Temple and Schur bounds for V₄ as a three-armed star

All 4 sites are V⁴⁺ (s = 1/2). H = Σ J Sᵢ·Sⱼ over 3 bonds (model values, cm⁻¹):
J = 60 on 1–2, 1–3
J = 40 on 1–4
Bound E(S), the lowest energy of total spin S, and find the ground state's spin.

Bounds are rounded outwards (lower ones down, upper ones up), and the squared elements w and the terms of Schur's sum are rounded up. Errors and differences come from the printed numbers.

With S(…) summing spins, H is H₀ = 60 S₁·S(2,3,4) plus V = −20 S₁·S₄. If S(2,4) and S(2,3,4) have spins a and b, H₀ has Kambe's levels ε = −30 b(b+1) + 30 S(S+1) − 22.5. Also −20 S₁·S₄ ≥ −20×(1/2)×(1/2) = −5.

By Weyl, a sector's nth level is at least its nth ε − 5; ρ is this bound for n = 2. Its first Kambe state has ⟨H⟩ = η ≥ E, where each bond of V adds J × projection factors × the dot product of the groups it joins. V's squared elements w to other states follow from 6j symbols, and only nonzero ones are listed. Temple gives E ≥ η − Σw/(ρ − η) if η < ρ. The Schur complement gives E ≥ L if L < ρ and Σ w/(ε − 5 − L) ≤ η − L.

S = 1, 3 multiplets: (a, b) = (1, 3/2) at ε = −75, (0, 1/2) at 15, (1, 1/2) at 15.
  η = −75 − 20×(1/3)×(−5/4) = −200/3, between −66.6667 and −66.6666, and ρ = 10.
  To (0, 1/2) at 15: w = 20²×1/6 < 66.667
  To (1, 1/2) at 15: w = 20²×1/18 < 22.223
  Temple: E ≥ −66.6667 − 88.89/76.6666 ≥ −67.83.
  Schur: L = −67.81 works, as 66.667/77.81 + 22.223/77.81 ≤ 0.8568 + 0.2857 = 1.1425 ≤ 1.1433.

S = 0, 2 multiplets: (a, b) = (0, 1/2) at ε = −45, (1, 1/2) at −45.
  η = −45 + 0 = −45. The lowest ε is degenerate, so Weyl's E ≥ −50 stands.

Diagonalization certifies −67.721 ≤ E(1) ≤ −67.720. Errors from that upper end, relative to η − E ≈ −66.6666 + 67.72 = 1.0534, with Schur and Ritz keeping the lowest Kambe states exactly:
  Weyl: ≥ −80 (1166%)
  Temple: ≥ −67.83 (10%)
  1 state: ≥ −67.81 (8.5%), ≤ −66.6666 (100%)
Second-order perturbation theory, −66.6666 − 66.667/90 − 22.223/90 ≈ −67.654, is too high by 6.3% of η − E.

For other spins Weyl gives E(2) ≥ 40 from (1, 3/2). So S = 1 is lowest, by between −50 + 67.72 = 17.72 and −45 + 67.721 = 22.721 cm⁻¹.